An electron in a disc with a magnetic field and a flux line: Temple and Lehmann bounds

In effective atomic units, H = ½(−i∇ + A)² acts in the 2D continuum region r < 1.5, with ψ = 0 at r = 1.5. The vector potential A_φ = r + 0.5/r describes a uniform field B = 2 and a line of 0.5 flux quanta at the centre. States go as e^(imφ). The wave function is regular at r = 0. Enclose E, the second level with m = −1. Levels are counted within that sector.

Bounds, including intermediate ones, are rounded outwards (lower ones down, upper ones up). Gaps and percentages come from the printed numbers.

If E < ρ ≤ E₃, the third level, then (H − E)(H − ρ) ≥ 0. That gives Temple's E ≥ ⟨H⟩ − variance/(ρ − ⟨H⟩) whenever ⟨H⟩ < ρ. Here ½(m/r + A_φ)² = 0.125/r² − 0.5 + ½r², so the kinetic energy has angular momentum 1/2. Since −0.5 + ½r² ≥ −0.5, and the third level without it is at least 19.73, E₃ ≥ 19.23. Rounding down, take ρ = 19.

Put r = 1.5x and write the radial function as r^(1/2) f(x). On 0 < x < 1,
  Hf = [−16x f″ − 32f′ − (36x − 81x³)f]/(72x).
The measure is x² dx, and f needs f(1) = 0. The first three basis functions are
  f₁ = 1 − x²,  Hf₁ = 5/6 + (13/8)x² − (9/8)x⁴
  f₂ = x² − x⁴,  Hf₂ = −4/3 + (71/18)x² + (13/8)x⁴ − (9/8)x⁶
  f₃ = x⁴ − x⁶,  Hf₃ = −(40/9)x² + (53/6)x⁴ + (13/8)x⁶ − (9/8)x⁸
i, j | ⟨fᵢ, fⱼ⟩ | ⟨fᵢ, Hfⱼ⟩ | ⟨Hfᵢ, Hfⱼ⟩
1, 1 | 8/105 | 53/315 | 1405/2376
1, 2 | 8/315 | 53/693 | 690017/1081080
2, 2 | 8/693 | 2437/36855 | 271081/249480
1, 3 | 8/693 | 107/2457 | 52771/83160
2, 3 | 8/1287 | 19681/405405 | ≈1.23301528
3, 3 | 8/2145 | 40957/984555 | ≈1.55803677

The 2×2 secular equation 82368ε² − 1087152ε + 1853039 = 0 has roots 2.0109 and 11.188 (rounded up), so E ≤ 11.188. Lehmann's vector, which maximizes the Temple bound, is near
  f = 6f₁ − f₂ = 6 − 7x² + x⁴,
  Hf = 19/3 + (209/36)x² − (67/8)x⁴ + (9/8)x⁶,
with ⟨H⟩ ≈ 2.12501 and variance 1.491. Subtracting 1.491/16.87 ≈ 0.08838 gives E ≥ 2.0366.
The 3×3 secular equation ε³ − 42.6675ε² + 361.624ε − 561.601 ≈ 0 has roots 2.0051, 8.7872 and 31.876 (rounded up), so E ≤ 8.7872. Lehmann's vector is near
  f = 4f₁ − 18f₂ + 11f₃ = 4 − 22x² + 29x⁴ − 11x⁶,
  Hf = 82/3 − (2041/18)x² + (761/12)x⁴ + (305/8)x⁶ − (99/8)x⁸,
with ⟨H⟩ ≈ 8.91766 and variance 3.95960. Subtracting 3.95960/10.0823 ≈ 0.39273 gives E ≥ 8.524.

More polynomials close the gap, which is given relative to Δ = E₃ − E ≈ 11.0:
functions | Ritz upper | Temple with Ritz's vector | Lehmann lower | gap/Δ | seconds
2 | 11.2 | −3.5 | 2.0 | 0.84 | 0.003
3 | 8.79 | 7.46 | 8.53 | 0.024 | 0.003
4 | 8.6400 | 8.5560 | 8.6324 | 6.9e-4 | 0.004
5 | 8.63549 | 8.63342 | 8.63522 | 2.5e-5 | 0.005
7 | 8.635422090 | 8.635421922 | 8.635422057 | 3.0e-9 | 0.009

The lower bound that each floor gives, with three functions (the last is min Hψ/ψ for a polynomial with two nodes):
floor | ρ | Lehmann
potential's minimum | 19.23 | 8.544
local energy | 19.6 | 8.558
At ρ = 19, raising the lower bound from 8.53 to 8.635422057 closes 41% of the 3-function gap.

Local-energy bounds on the lowest level at five values of m:
m | lower | upper
1 | 6.403 | 6.404
0 | 3.004 | 3.005
−1 | 2.004 | 2.005
−2 | 3.403 | 3.404
−3 | 5.371 | 5.372
So E lies above the lowest levels of m = 1, 0, −1, −2 and −3.